Rydberg blockade on a 21-site patch of the Lieb lattice, at detuning Δ = −1

21 atoms sit on a square grid of spacing 1 (dots are empty):
  .  .  1  2  3  .  .
  .  .  4  .  5  .  .
  6  7  8  9 10 11 12
  .  . 13  . 14  .  .
  .  . 15 16 17  .  .
  .  . 18  . 19  .  .
  .  . 20  . 21  .  .
A radius of 1.6 blockades 36 pairs. No such pair may be doubly excited. In units of half the Rabi frequency, H = −Σ σˣᵢ − Δk on the allowed configurations, where k counts excited atoms and Δ = −1. Bound the lowest energy E₀.

Bounds, including those on Hψ/ψ, ⟨k⟩ and the cliques' levels, are rounded outwards (lower ones down, upper ones up). Widths come from the printed bounds.

Keeping the blockade only inside the cliques {1}, {2,3,5}, {4,8,9}, {6,7}, {10,11,14}, {12}, {13,15,16}, {17}, {18,20}, {19,21} enlarges the space, which can only lower the energy. Each clique is then a superatom whose drive grows as √size, with lowest level −(−1 + √(1 + 4×3))/2 > −1.303, −(−1 + √(1 + 4×2))/2 = −1 and −(−1 + √(1 + 4×1))/2 > −0.619, so E₀ ≥ −4×1.303 − 3×1 − 3×0.619 = −10.069.

Off-diagonal elements are ≤ 0, so E₀ ≥ min Hψ/ψ for any ψ > 0 (Barta). The N(k) configurations with k excitations leave at most F(k) atoms free to be excited. Take ψ = 0.5ᵏ. Then Hψ/ψ (last column) is lowest for an excited set that leaves the most free:
k | N | such a set | its free atoms | F | −k/0.5 + k − 0.5F ≥
0 | 1 | {} | {1…21} | 21 | −10.5
1 | 21 | {6} | {1…5,8…21} | 19 | −10.5
2 | 174 | {6,12} | {1…5,8,9,10,13…21} | 17 | −10.5
3 | 746 | {6,12,20} | {1…5,8,9,10,13…17,19,21} | 15 | −10.5
4 | 1823 | {6,12,20,21} | {1…5,8,9,10,13…17} | 13 | −10.5
5 | 2631 | {1,3,6,12,20} | {8,9,10,13…17,19,21} | 10 | −10
6 | 2239 | {1,3,6,12,20,21} | {8,9,10,13…17} | 8 | −10
7 | 1085 | {1,3,6,8,10,12,20} | {15,16,17,19,21} | 5 | −9.5
8 | 275 | {1,3,6,8,10,12,15,20} | {17,19,21} | 3 | −9.5
9 | 30 | {1,3,6,8,10,12,15,17,20} | {21} | 1 | −9.5
10 | 1 | {1,3,6,8,10,12,15,17,20,21} | {} | 0 | −10
So this ψ gives E₀ ≥ −10.50. From above, ψ = 0.45ᵏ weights the rows by N×0.2025ᵏ, mostly k = 0 (4.4%), k = 1 (18.7%), k = 2 (31.4%), k = 3 (27.3%), k = 4 (13.5%) and k = 5 (3.9%). The unrounded weights give ⟨k⟩ ≥ 2.416, so E₀ ≤ −(−1 + 2/0.45)⟨k⟩ ≤ −8.32.

Now let ψ be any function of k. Barta gives E₀ ≥ −10.39 if every ratio r(k) = ψ(k+1)/ψ(k) has F(k)r(k) ≤ 10.39 + k − k/r(k−1). Rounding each down:
  r(0) = 10.39/21 → 0.4947
  r(1) = (10.39 + 1 − 1/0.4947)/19 → 0.493
  r(2) = (10.39 + 2 − 2/0.493)/17 → 0.4901
  r(3) = (10.39 + 3 − 3/0.4901)/15 → 0.4845
  r(4) = (10.39 + 4 − 4/0.4845)/13 → 0.4718
  r(5) = (10.39 + 5 − 5/0.4718)/10 → 0.4792
  r(6) = (10.39 + 6 − 6/0.4792)/8 → 0.4836
  r(7) = (10.39 + 7 − 7/0.4836)/5 → 0.583
  r(8) = (10.39 + 8 − 8/0.583)/3 → 1.5559
  r(9) = (10.39 + 9 − 9/1.5559)/1 → 13.6055
and finally 10.39 + 10 − 10/13.6055 ≈ 20 ≥ 0. This is a tridiagonal eigenproblem with squared off-diagonals (k+1)F(k) = 21, 38, 51, 60, 65, 60, 56, 40, 27, 10. Rayleigh's upper bound replaces F(k) by its mean (k+1)N(k+1)/N(k), giving 21, 2²×174/21 ≈ 33.1, 3²×746/174 ≈ 38.6, 4²×1823/746 ≈ 39.1, 5²×2631/1823 ≈ 36.1, 6²×2239/2631 ≈ 30.6, 7²×1085/2239 ≈ 23.7, 8²×275/1085 ≈ 16.2, 9²×30/275 ≈ 8.84, 10²×1/30 ≈ 3.33.

Or each excited atom brings its own factor:
atoms | neighbours | factor | true occupation ≈
6, 12 | 6: {7} | 0.59 | 0.22
20, 21 | 20: {18} | 0.59 | 0.20
1, 3 | 1: {2,4} | 0.49 | 0.17
15, 17 | 15: {13,16,18} | 0.49 | 0.13
18, 19 | 18: {15,16,20} | 0.42 | 0.09
2 | 2: {1,3,4,5} | 0.33 | 0.07
7, 11 | 7: {4,6,8,13} | 0.42 | 0.07
8, 10 | 8: {4,7,9,13} | 0.42 | 0.11
4, 5 | 4: {1,2,7,8,9} | 0.42 | 0.06
13, 14 | 13: {7,8,9,15,16} | 0.42 | 0.07
9 | 9: {4,5,8,10,13,14} | 0.42 | 0.06
16 | 16: {13,14,15,17,18,19} | 0.33 | 0.04
Of the 9026 configurations, none is worse than the first of these three:
  {1,3,6,8,10,12,15,17,20,21} excited, none free: 10 − 4/0.49 − 4/0.59 − 2/0.42 ≥ −9.705
  {1,3,7,9,11,15,17,20,21} excited, none free: 9 − 4/0.49 − 3/0.42 − 2/0.59 ≥ −9.696
  {1,5,6,8,12,14,15,19,20} excited, none free: 9 − 2/0.49 − 4/0.42 − 3/0.59 ≥ −9.691
So E₀ ≥ −9.705, against −10.50 with one factor.

Barta's and Rayleigh's bounds, each optimized separately, with parameters counted after symmetry and widths relative to the 8.5291 that driving provably gains:
  ψ(k), from the two tridiagonal eigenvalues (10 parameters): [−10.3817, −8.3461], 24%
  a factor per excited atom (12 parameters, 0.1 s): [−9.6245, −8.5176], 13%
  × a function of k (21 parameters, 0.2 s): [−9.1838, −8.5193], 7.8%
  × a factor per free atom (30 parameters, 0.8 s): [−8.5956, −8.5287], 0.78%
  × pair factors at distance 2 in the blockade graph (59 parameters, 5 s): [−8.5720, −8.5288], 0.51%
  eigenvector (all 9026 configurations): [−8.5292, −8.5291]

Elsewhere ψ(k) gives [−4.72, −4.31] at Δ = −4, [−14.34, −11.16] at Δ = 0, [−26.33, −22.33] at Δ = 2 and [−200.51, −200.16] at Δ = 20. For large Δ the ends approach −10Δ − 10/Δ and −10Δ − 3.33/Δ.